Completing the square for a cosh-type well in three-dimensional hyperbolic space

(a) A particle in three-dimensional hyperbolic space of curvature −1 has H = −∇² + V with V = cosh⁴r − 4 sech⁴r (ħ²/2m = 1), where r is the distance from a fixed point. E₀ is its lowest energy. Bound E₀ from below by factorizing H, and from above by a trial state.
(b) As in (a), with V = 2 cosh⁴r − 4 sech⁴r.

Bounds are rounded outwards (lower ones down, upper ones up). Gaps, and the percentages by which bounds miss, come from the rounded numbers as printed.

(a) The ground state has no node, so work among radial states. Here ∇²ψ = ψ″ + 2ψ′ coth r, with weight sinh²r. Put y = sech²r ∈ (0, 1], so that y′ = −2y tanh r, tanh²r = 1 − y and V = 1/y² − 4y².

For real W(r), integrating ‖ψ′ + Wψ‖² by parts gives H = A†A + U, with A = d/dr + W and U = V + div W − W², where div W = W′ + 2W coth r. As A†A ≥ 0, E₀ ≥ inf U, and a number lies under U if the difference can be written with no negative term.

With W = a tanh r, U = 1/y² + 2a − a² + (a² + a)y − 4y², and inf U is largest near a = 3.27. For W = 3 tanh r,
  div W = 6 + 3y and W² = 9 − 9y
  U = 1/y² − 3 + 12y − 4y²
  y²(U − 49/9) = 1 − 76y²/9 + 12y³ − 4y⁴ = (y − 2/3)²[y(20/3 − 4y) + 20/9] + 1/81 ≥ 0
so E₀ ≥ 49/9 > 5.444.

With W = (a/y + b) tanh r, U = (1 − a²)/y² + (a² − 2ab + 4a)/y + 2ab − b² − a + 2b + (b² + b)y − 4y², and inf U is largest near a = 0.951 and b = 2.26. For W = (24/(25y) + 9/4) tanh r,
  div W = 96/(25y) + 177/50 + 9y/4 and W² = 576/(625y²) + 2124/(625y) + 297/400 − 81y/16
  U = 49/(625y²) + 276/(625y) + 1119/400 + 117y/16 − 4y²
  y²(U − 663/100) = 49/625 + 276y/625 − 1533y²/400 + 117y³/16 − 4y⁴ = (1 − y)[4y(y − 9/20)² + (23/80)(y − 58/115)² + 303/57500] ≥ 0
so E₀ ≥ 663/100 = 6.63.

Upper bound. The mean energy of any trial state is at least E₀. The state ψ = (sech r)^a has ⟨yⁿ⁺¹⟩/⟨yⁿ⟩ = 2(a + n − 1)/(2a + 2n + 1), and kinetic energy 3a²/(2a + 1). So ⟨H⟩ = 3a²/(2a + 1) + (2a − 1)(2a − 3)/(4(a − 3)(a − 2)) − 16a(a − 1)/((2a + 1)(2a + 3)), which has a minimum near a = 4.69, and a = 5 gives E₀ ≤ 75/11 + 21/8 − 320/143 = 8243/1144 < 7.206.

A more flexible state does better. Take ψ = (1 − 2y/3)φ with φ = (sech r)^(11/2), so that ψ′/φ = (5y − 11/2) tanh r. Averaging over the normalized φ², ⟨yⁿ⁺¹⟩/⟨yⁿ⟩ = (2n + 9)/(2(n + 6)), so ⟨1/y²⟩ = 16/7, ⟨1/y⟩ = 10/7, ⟨y⟩ = 3/4, ⟨y²⟩ = 33/56, ⟨y³⟩ = 429/896 and ⟨y⁴⟩ = 715/1792. Then
  norm = ⟨1 − 4y/3 + 4y²/9⟩ = 1 − 1 + 11/42 = 11/42
  kinetic = ⟨121/4 − 341y/4 + 80y² − 25y³⟩ = 121/4 − 1023/16 + 330/7 − 10725/896 = 1331/896
  potential = ⟨1/y² − 4/(3y) + 4/9 − 4y² + 16y³/3 − 16y⁴/9⟩ = 16/7 − 40/21 + 4/9 − 33/14 + 143/56 − 715/1008 = 5/16
and E₀ ≤ (1331/896 + 5/16)/(11/42) = 4833/704 < 6.866.

So 6.630 ≤ E₀ ≤ 6.866, a gap of 2.4% of the zero-point energy (9.74). Numerically (uncertified) E₀ ≈ 6.7360. On the same scale the lower bounds 5.444 and 6.630 miss it by 13% and 1.1%, and the upper bounds 7.206 and 6.866 by 4.8% and 1.3%. In the numerical state, and for the last W, ⟨A†A⟩ makes up 1% of E₀ − 663/100 and ⟨U − 663/100⟩ the other 99%.

(b) Put y = sech²r ∈ (0, 1], so that y′ = −2y tanh r, tanh²r = 1 − y and V = 2/y² − 4y².

With W = a tanh r, U = 2/y² + 2a − a² + (a² + a)y − 4y², and inf U is largest near a = 3.91. For W = 4 tanh r,
  div W = 8 + 4y and W² = 16 − 16y
  U = 2/y² − 8 + 20y − 4y²
  y²(U − 8) = 2 − 16y² + 20y³ − 4y⁴ = (y − 2/3)²[y(44/3 − 4y) + 16/9] + (32/9)(y − 7/12)² ≥ 0
so E₀ ≥ 8.

With W = (a/y + b) tanh r, U = (2 − a²)/y² + (a² − 2ab + 4a)/y + 2ab − b² − a + 2b + (b² + b)y − 4y², and inf U is largest near a = 1.39 and b = 2.39. For W = (69/(50y) + 12/5) tanh r,
  div W = 138/(25y) + 171/50 + 12y/5 and W² = 4761/(2500y²) + 11799/(2500y) − 108/125 − 144y/25
  U = 239/(2500y²) + 2001/(2500y) + 1071/250 + 204y/25 − 4y²
  y²(U − 2333/250) = 239/2500 + 2001y/2500 − 631y²/125 + 204y³/25 − 4y⁴ = (y − 11/20)²[(1 − y)(6/25 + 4y) + 7/1580] + (529/9875)(y − 117/184)² ≥ 0
so E₀ ≥ 2333/250 = 9.332.

Upper bound. The state ψ = (sech r)^a has ⟨yⁿ⁺¹⟩/⟨yⁿ⟩ = 2(a + n − 1)/(2a + 2n + 1), and kinetic energy 3a²/(2a + 1). So ⟨H⟩ = 3a²/(2a + 1) + (2a − 1)(2a − 3)/(2(a − 3)(a − 2)) − 16a(a − 1)/((2a + 1)(2a + 3)), which has a minimum near a = 5.32, and a = 5 gives E₀ ≤ 75/11 + 21/4 − 320/143 = 5623/572 < 9.831.

A more flexible state does better. Take ψ = (1 − 3y/4)φ with φ = sech⁷r, so that ψ′/φ = (27y/4 − 7) tanh r. Averaging over the normalized φ², ⟨yⁿ⁺¹⟩/⟨yⁿ⟩ = 2(n + 6)/(2n + 15), so ⟨1/y²⟩ = 143/80, ⟨1/y⟩ = 13/10, ⟨y⟩ = 4/5, ⟨y²⟩ = 56/85, ⟨y³⟩ = 896/1615 and ⟨y⁴⟩ = 768/1615. Then
  norm = ⟨1 − 3y/2 + 9y²/16⟩ = 1 − 6/5 + 63/170 = 29/170
  kinetic = ⟨49 − 287y/2 + 2241y²/16 − 729y³/16⟩ = 49 − 574/5 + 15687/170 − 40824/1615 = 3871/3230
  potential = ⟨2/y² − 3/y + 9/8 − 4y² + 6y³ − 9y⁴/4⟩ = 143/40 − 39/10 + 9/8 − 224/85 + 5376/1615 − 1728/1615 = 36/85
and E₀ ≤ (3871/3230 + 36/85)/(29/170) = 5239/551 < 9.509.

So 9.332 ≤ E₀ ≤ 9.509, a gap of 1.6% of the zero-point energy (11.4). Numerically (uncertified) E₀ ≈ 9.3971. On the same scale the lower bounds 8.000 and 9.332 miss it by 12% and 0.57%, and the upper bounds 9.831 and 9.509 by 3.8% and 0.98%. In the numerical state, and for the last W, ⟨A†A⟩ makes up 1% of E₀ − 2333/250 and ⟨U − 2333/250⟩ the other 99%.